Two qubits with XX coupling, and one mode with transverse coupling

With Pauli matrices X, Y, Z and an untruncated oscillator a, in units of a's quantum,
H = 0.25Z₁ + 0.5Z₂ + X₁X₂ + a†a + 0.5(X₁ + X₂)(a + a†).
Bound the ground energy E from below, by sums of squares and by constraints on the ground state's moments.

Bounds are rounded outwards (lower ones down, upper ones up). Gaps and percentages come from the printed numbers, unless stated otherwise.

H is real and commutes with Z₁Z₂(−1)^(a†a). A Ritz state with up to 8 quanta gives E ≤ −1.29346540, which is S ≈ 0.0435 below the uncoupled level at −1.250. Dropping the square A†A with A = 0.5(X₁ + X₂) + a leaves −0.5 + 0.25Z₁ + 0.5Z₂ + 0.5X₁X₂, so E ≥ −1.4014, a gap of 2.5 S.

Any other squares A†A may be dropped too, if what remains acts on the qubits alone. Letting A combine a, a† and qubit operators of the same symmetry gives −1.2958, closing 98% of that gap. Further terms in A, the best pair first, with the runners-up in brackets:
X₁X₂a and X₁X₂a†: −1.29399, 99.5% closed (in their place, the pair with Z₁Z₂a would reach about −1.29427 and that with Z₁a −1.29548).
Z₂a and Z₂a†: −1.293550, 99.9% closed (in their place, the pair with iX₁Y₂a would reach about −1.293550 and that with Z₁a −1.293602).

Pruned and rounded, such a certificate is H = R + Σ Qᵢⱼvᵢ†vⱼ, with Q positive semidefinite and given by its lower triangle:
v = (X₁, X₂, iY₂, Z₁X₂, a, a†, Z₂a, X₁X₂a, X₁X₂a†),
Q = [0.345; 0.451, 0.597; −0.187, −0.25, 0.169; 0.09, 0.125, 0, 0.083; 0.111, 0.113, −0.068, −0.034, 0.364; 0.126, 0.172, −0.083, 0.034, 0.008, 0.056; −0.016, −0.015, 0.004, 0, 0, 0, 0.027; 0.097, 0.107, 0.045, 0.046, −0.049, −0.006, −0.046, 0.504; 0.114, 0.156, −0.061, 0.046, 0.006, 0.049, 0, −0.008, 0.049].
Expanding reproduces H's terms with oscillators, here up to adjoints:
X₁a: 0.111 + 0.126 + 0.107 + 0.156 = 0.5
X₂a: 0.097 + 0.114 + 0.113 + 0.172 + 0.004 = 0.5
a†a: 0.364 + 0.056 + 0.027 + 0.504 + 0.049 = 1
iY₁a: 0.046 − 0.046 = 0
iY₂a: 0.015 + 0.068 − 0.083 = 0
X₁Z₂a: −0.016 − 0.045 + 0.061 = 0
Z₁X₂a: −0.034 + 0.034 = 0
a²: 0.008 − 0.008 = 0
X₁X₂a²: 0.006 − 0.006 = 0
X₁X₂a†a: −2·0.049 + 2·0.049 = 0
What remains is R = −1.299, so E ≥ −1.299. This short version closes 95% of the first gap.

Allowing every A that is linear in the oscillator is the same as minimizing ⟨H⟩ over moments of degree 2 with all ⟨A†A⟩ ≥ 0, and gives −1.293489. An eigenstate also has ⟨[H, O]⟩ = 0, which that optimum violates. Of the most violated cases, these four gain most, with shares from unrounded bounds:
[H, X₁X₂a²] = −X₁a − X₂a − 2X₁X₂a² + iX₁Y₂a² + 0.5iY₁X₂a² has the mean −0.0012. Imposed alone, it closes 1.0% of what is left.
[H, X₂a] = −0.5 − 0.5X₁X₂ − X₂a + iY₂a has the mean 5.9e-4. Imposed alone, it closes under 1% of what is left.
[H, iZ₁Y₂a] = 0.5(Y₁Y₂ − Z₁Z₂) + Z₁X₂a − iZ₁Y₂a + Y₁Y₂a² + Y₁Y₂a†a − Z₁Z₂a² − Z₁Z₂a†a has the mean 5.9e-4. Imposed alone, it closes under 1% of what is left.
[H, Z₁X₂a] = −0.5Z₁ − 0.5iY₁X₂ − 2iY₁a − Z₁X₂a + iZ₁Y₂a − i(Y₁X₂a² + Y₁X₂a†a) has the mean 5.6e-4. Imposed alone, it closes under 1% of what is left.
A ground state has ⟨O†[H, O]⟩ ≥ 0 as well, since O cannot lower its energy. One case limits the fourth moment:
O = a²: ⟨X₁a†²a + X₂a†²a + 2a†²a²⟩ ≤ 0.

In the table O runs over the products whose commutator fits the degree, and ⟨Oᵢ†[H, Oⱼ]⟩ is a positive matrix.
constraints | moments | lower bound | gap/S | time
degree 2: squares | 27 | −1.293489 | 5.4e-4 | 20 ms
and [H, O] | 27 | −1.2934725 | 1.6e-4 | 20 ms
and O†[H, O] | 27 | −1.2934679 | 5.7e-5 | 40 ms
degree 4: squares alone | 65 | −1.293489 | 5.4e-4 | 30 ms
and O†[H, O] for O = a² | 65 | −1.2934676 | 5.1e-5 | 30 ms
and [H, O] | 65 | −1.2934666 | 2.8e-5 | 40 ms
and O†[H, O] | 65 | −1.29346541 | 2.3e-7 | 90 ms
Squares of degree 4 alone gain nothing, as their quartic terms cannot cancel. The solver's residuals are bounded with the ground state's ‖aᵏψ‖ ≤ 1, which follows from taking those powers for O. Maximizing ⟨H⟩ under the last row's constraints gives E ≤ −1.2934654 with no trial state.

With ⟨H⟩ held below the Ritz bound, the sixth row encloses these moments of the equal mixture of ground states:
moment | first row's optimum (uncertified) | proved
⟨Z₁⟩ | −0.658 | [−0.6579, −0.6578]
⟨Z₂⟩ | −0.672 | [−0.6723, −0.6722]
⟨X₁X₂⟩ | −0.696 | [−0.6963, −0.6962]
⟨X₁a⟩ | −0.087 | [−0.0872, −0.0871]
⟨X₂a⟩ | −0.038 | [−0.0374, −0.0373]
⟨a²⟩ | 0.062 | [0.0622, 0.0623]
⟨a†a⟩ | 0.028 | [0.0279, 0.0280]